A lower bound worked in full for BePH₂, (3e, 3o)

The model geometry is Cs, with these bond lengths in Å: Be–P 2.09; each P–H 1.43. Angles: H1–P–H2 94°, H1–P–Be 91°. H is the Coulomb Hamiltonian of 3 electrons in the 3 natural orbitals of a ²A′ CASSCF/cc-pVDZ solution, with 9 inner orbitals (7 a′, 2 a″) kept full.

Orbitals (Cs labels; main atomic weights):
1 (a′): σ(Be–P); P 3p 74%, Be 2s 13%
2 (a′): on Be; Be 2s 62%, Be 2p 29%
3 (a′): σ*(Be–P); Be 2p 37%, P 3p 22%, non-valence 26%

With E_pq = Σ_σ a†_pσ a_qσ, and leaving out the constant energy of the nuclei and inner orbitals, H = Σ h_pq E_pq + ½ Σ (pq|rs)(E_pq E_rs − δ_qr E_ps). The integrals below, rounded to whole millihartrees (mEh), define this finite model, whose lower bounds say nothing about the continuum. Those not related to them by permutation symmetry are zero.
h₁₁ = −969, h₂₂ = −716, h₃₃ = −563, h₁₂ = −7, h₁₃ = −9, h₂₃ = 26
(11|11) = 390, (22|22) = 390, (33|33) = 394, (11|22) = 211, (11|33) = 382, (22|33) = 226
(12|12) = 16, (13|13) = 93, (23|23) = 12
(11|12) = 36, (11|13) = −34, (11|23) = −24, (12|13) = −19, (12|22) = −32, (12|23) = −8, (12|33) = 31, (13|22) = 40, (13|23) = 18, (13|33) = −23, (22|23) = 29, (23|33) = −23

Enclose its lowest doublet energy E by a trial state and a certificate short enough to check.

Energy bounds are rounded outwards (lower ones down, upper ones up), and floors on eigenvalues and the certificate's constant are rounded down. Gaps come from the printed energies.

The determinant Φ with occupations |210⟩ has E₀ = 2h₁₁ + h₂₂ + (11|11) + 2(11|22) − (12|12) = −1858. These orthogonal functions have its spin:
E₃₁²Φ/2, with coupling to Φ (13|13) = 93, lies −2h₁₁ + 2h₃₃ − (11|11) + (33|33) − 2(11|22) + 2(22|33) + (12|12) − (23|23) = 850 above it
E₂₁E₃₁Φ, with coupling to Φ (12|13) = −19, lies −2h₁₁ + h₂₂ + h₃₃ − (11|11) + (22|22) − 2(11|22) + 2(22|33) + (12|12) − (23|23) = 693 above it
E₃₁E₃₂Φ, with coupling to Φ (13|23) = 18
On Φ and these, H − E₀ has the lower triangle [0; 93, 850; −19, 32, 693; 18, −37, 8, 828]. The coefficients 1, −0.11, 0.03, −0.03 give E ≤ −1858 − 11.4959/1.0139 ≤ −1869.33. Full CI, which is numerically exact, gives E ≤ −1869.600, so the correlation energy E₀ − E is 11.600 mEh.

On 3 electrons, H is a sum over pairs of K = (h + h′)/2 + v, where h and h′ act on the pair's two electrons and v is their repulsion. A doublet has on average 1.5 singlet and 1.5 triplet pairs. Each costs at least K's lowest eigenvalue for its spin (the D condition). The normalized pair 11 has 2×(−969)/2 + 390 = −579.0, and 12 has (−969 − 716)/2 + 211 ± 16. Here are K's blocks, as rounded lower triangles, each with a floor on its eigenvalues that was proved by exact elimination.
Singlet 11, 12, 13, 22, 23, 33: [−579.0; 46.0, −615.5; −54.4, −30.0, −291.0; 16.0, −50.2, −11.3, −326.0; −26.9, 27.5, 45.5, 59.4, −401.5; 93.0, 25.5, −38.9, 12.0, −14.1, −169.0] ≥ −664.6
Triplet 12, 13, 23: [−647.5; 8.0, −477.0; −43.5, 9.5, −425.5] ≥ −656.3
So E ≥ −1.5×664.6 − 1.5×656.3 ≥ −1981.4, a gap of 964% of the correlation energy.

Holes give the Q condition. The full shell has the Fock elements F₁₁ = −969 + 390 + 2×211 − 16 + 2×382 − 93 = 498, F₂₂ = −716 + 390 + 2×211 − 16 + 2×226 − 12 = 520, F₃₃ = −563 + 394 + 2×382 − 93 + 2×226 − 12 = 942, F₁₂ = 41, F₁₃ = 22 and F₂₃ = 3, and the energy tr(h + F) = −288. Its 3 holes have −F for h and the same repulsion, and form 1.5 singlet and 1.5 triplet pairs.
Singlet 11, 12, 13, 22, 23, 33: [−108.0; 21.9, −282.0; −63.6, −44.5, −245.0; 16.0, −74.2, −11.3, −130.0; −26.9, 21.0, 28.5, 38.9, −493.0; 93.0, 25.5, −48.1, 12.0, −34.6, −548.0] ≥ −582.4
Triplet 12, 13, 23: [−314.0; −6.5, −431.0; −37.0, −7.5, −517.0] ≥ −524.4
So E ≥ −288 − 1.5×582.4 − 1.5×524.4 = −1948.2, a gap of 678%.

Subtracting squares first does better. Let γ_pq = ⟨E_pq⟩ and Γ_pq,rs = Σ_στ ⟨a†_pσ a†_qτ a_sτ a_rσ⟩ = Γ_qp,sr = Γ_rs,pq in a real state, so that ⟨H⟩ = Σ h_pq γ_pq + ½ Σ (pr|qs) Γ_pq,rs. ‖B‖² is ⟨B†B⟩ summed over any spin components, P†_pq = a†_p↑a†_q↓ + a†_q↑a†_p↓ (one term if p = q), and σ_pq = a†_p σ a_q with Pauli's matrices.
s₁ = ‖P†₁₁ + 0.18P†₁₂ + 0.12P†₃₃ − 0.05P†₂₃‖² = 1.0842 − 1.0324γ₁₁ − 0.0349γ₂₂ − 0.0169γ₃₃ − 0.36γ₁₂ + 0.018γ₁₃ + 0.012γ₂₃ + 0.5Γ₁₁,₁₁ + 0.0324Γ₁₂,₁₂ + 0.0324Γ₁₂,₂₁ + 0.0025Γ₂₃,₂₃ + 0.0025Γ₂₃,₃₂ + 0.0072Γ₃₃,₃₃ + 0.36Γ₁₁,₁₂ − 0.1Γ₁₁,₂₃ + 0.12Γ₁₁,₃₃ − 0.018Γ₁₂,₂₃ − 0.018Γ₁₂,₃₂ + 0.0432Γ₁₂,₃₃ − 0.012Γ₂₃,₃₃
s₂ = ‖σ₁₃ + 0.84σ₁₁ − 0.11σ₃₁ + 0.04σ₂₂‖² = 2.1531γ₁₁ + 0.0048γ₂₂ + 3γ₃₃ + 5.04γ₁₃ − 2.1168Γ₁₁,₁₁ − 0.0672Γ₁₂,₁₂ − 0.1344Γ₁₂,₂₁ − 2.0242Γ₁₃,₁₃ − 1.0121Γ₁₃,₃₁ − 0.0048Γ₂₂,₂₂ − 4.4856Γ₁₁,₁₃ + 0.66Γ₁₁,₃₃ − 0.1424Γ₁₂,₂₃ − 0.0712Γ₁₂,₃₂
s₃ = ‖P†₁₂ − 0.18P†₁₁ − 0.07P†₂₃ + 0.02P†₃₃‖² = 2.0426 − 1.0324γ₁₁ − 1.0049γ₂₂ − 0.0053γ₃₃ + 0.36γ₁₂ + 0.14γ₁₃ + 0.0028γ₂₃ + 0.0162Γ₁₁,₁₁ + Γ₁₂,₁₂ + Γ₁₂,₂₁ + 0.0049Γ₂₃,₂₃ + 0.0049Γ₂₃,₃₂ + 0.0002Γ₃₃,₃₃ − 0.36Γ₁₁,₁₂ + 0.0252Γ₁₁,₂₃ − 0.0036Γ₁₁,₃₃ − 0.14Γ₁₂,₂₃ − 0.14Γ₁₂,₃₂ + 0.04Γ₁₂,₃₃ − 0.0028Γ₂₃,₃₃
s₄ = ‖P†₁₁ + 0.9P†₂₂ + 0.11P†₃₃‖² = 1.8221 − γ₁₁ − 0.81γ₂₂ − 0.0121γ₃₃ + 0.5Γ₁₁,₁₁ + 0.405Γ₂₂,₂₂ + 0.00605Γ₃₃,₃₃ + 0.9Γ₁₁,₂₂ + 0.11Γ₁₁,₃₃ + 0.099Γ₂₂,₃₃
s₅ = ‖P†₁₃ − 0.28P†₁₂ + 0.03P†₂₃‖² = 2.1586 − 1.0784γ₁₁ − 0.0793γ₂₂ − 1.0009γ₃₃ − 0.06γ₁₂ + 0.0168γ₁₃ + 0.56γ₂₃ + 0.0784Γ₁₂,₁₂ + 0.0784Γ₁₂,₂₁ + Γ₁₃,₁₃ + Γ₁₃,₃₁ + 0.0009Γ₂₃,₂₃ + 0.0009Γ₂₃,₃₂ − 0.56Γ₁₂,₁₃ − 0.0168Γ₁₂,₂₃ − 0.56Γ₁₂,₃₁ − 0.0168Γ₁₂,₃₂ + 0.06Γ₁₃,₂₃ + 0.06Γ₁₃,₃₂

In ⟨H⟩ − 359.7s₁ − 32s₂ − 2.1s₃ − 12.1s₄ − 53.2s₅, these coefficients change:
constant: −1.0842×359.7 − 2.0426×2.1 − 1.8221×12.1 − 2.1586×53.2 ≥ −531.17
γ₁₁: −969 + 1.0324×359.7 − 2.1531×32 + 1.0324×2.1 + 12.1 + 1.0784×53.2 ≈ −594.91
γ₂₂: −716 + 0.0349×359.7 − 0.0048×32 + 1.0049×2.1 + 0.81×12.1 + 0.0793×53.2 ≈ −687.47
γ₃₃: −563 + 0.0169×359.7 − 3×32 + 0.0053×2.1 + 0.0121×12.1 + 1.0009×53.2 ≈ −599.52
γ₁₂: −14 + 0.36×359.7 − 0.36×2.1 + 0.06×53.2 ≈ 117.93
γ₁₃: −18 − 0.018×359.7 − 5.04×32 − 0.14×2.1 − 0.0168×53.2 ≈ −186.94
γ₂₃: 52 − 0.012×359.7 − 0.0028×2.1 − 0.56×53.2 ≈ 17.89
Γ₁₁,₁₁: 195 − 0.5×359.7 + 2.1168×32 − 0.0162×2.1 − 0.5×12.1 ≈ 76.8
Γ₁₂,₁₂: 211 − 0.0324×359.7 + 0.0672×32 − 2.1 − 0.0784×53.2 ≈ 195.23
Γ₁₂,₂₁: 16 − 0.0324×359.7 + 0.1344×32 − 2.1 − 0.0784×53.2 ≈ 2.38
Γ₁₃,₁₃: 382 + 2.0242×32 − 53.2 ≈ 393.57
Γ₁₃,₃₁: 93 + 1.0121×32 − 53.2 ≈ 72.19
Γ₂₂,₂₂: 195 + 0.0048×32 − 0.405×12.1 ≈ 190.25
Γ₂₃,₂₃: 226 − 0.0025×359.7 − 0.0049×2.1 − 0.0009×53.2 ≈ 225.04
Γ₂₃,₃₂: 12 − 0.0025×359.7 − 0.0049×2.1 − 0.0009×53.2 ≈ 11.04
Γ₃₃,₃₃: 197 − 0.0072×359.7 − 0.0002×2.1 − 0.00605×12.1 ≈ 194.34
Γ₁₁,₁₂: 72 − 0.36×359.7 + 0.36×2.1 ≈ −56.74
Γ₁₁,₁₃: −68 + 4.4856×32 ≈ 75.54
Γ₁₁,₂₂: 16 − 0.9×12.1 = 5.11
Γ₁₁,₂₃: −38 + 0.1×359.7 − 0.0252×2.1 ≈ −2.08
Γ₁₁,₃₃: 93 − 0.12×359.7 − 0.66×32 + 0.0036×2.1 − 0.11×12.1 ≈ 27.39
Γ₁₂,₁₃: −48 + 0.56×53.2 ≈ −18.21
Γ₁₂,₂₃: −16 + 0.018×359.7 + 0.1424×32 + 0.14×2.1 + 0.0168×53.2 ≈ −3.78
Γ₁₂,₃₁: −38 + 0.56×53.2 ≈ −8.21
Γ₁₂,₃₂: 80 + 0.018×359.7 + 0.0712×32 + 0.14×2.1 + 0.0168×53.2 ≈ 89.94
Γ₁₂,₃₃: 36 − 0.0432×359.7 − 0.04×2.1 ≈ 20.38
Γ₁₃,₂₃: 62 − 0.06×53.2 ≈ 58.81
Γ₁₃,₃₂: 36 − 0.06×53.2 ≈ 32.81
Γ₂₂,₃₃: 12 − 0.099×12.1 ≈ 10.8
Γ₂₃,₃₃: −46 + 0.012×359.7 + 0.0028×2.1 ≈ −41.68
Sharing each, unrounded, among its equal moments gives new integrals, and a new K.
Singlet 11, 12, 13, 22, 23, 33: [−441.30; 1.58, −443.59; −12.68, −8.74, −131.45; 5.11, −3.56, −11.31, −306.96; −1.47, −3.66, 75.29, 47.34, −407.41; 27.39, 14.41, −98.62, 10.80, −23.15, −210.84] ≥ −444.65
Triplet 12, 13, 23: [−448.34; −0.53, −275.82; −0.13, 42.48, −429.49] ≥ −448.35
So E ≥ −531.17 − 1.5×444.65 − 1.5×448.35 = −1870.67, a gap of 9.2%, and with the short trial state −1870.67 ≤ E ≤ −1869.33.

What each square buys, with the weights optimized afresh each time:
square | E ≥ with those up to it | E ≥ with all but it
s₁ | −1941.4 | −1944.3
s₂ | −1881.7 | −1934.0
s₃ | −1874.3 | −1871.0
s₄ | −1873.5 | −1873.6
s₅ | −1870.7 | −1873.5

A semidefinite program over all squares of aa, a†a† and a†a (DQG) certifies −1869.639 (a gap of 0.34%, in 0.02 s). Adding T1 and T2′, the sums of two squares of cubic operators whose three-electron terms cancel, gives −1869.601 (exact but for rounding).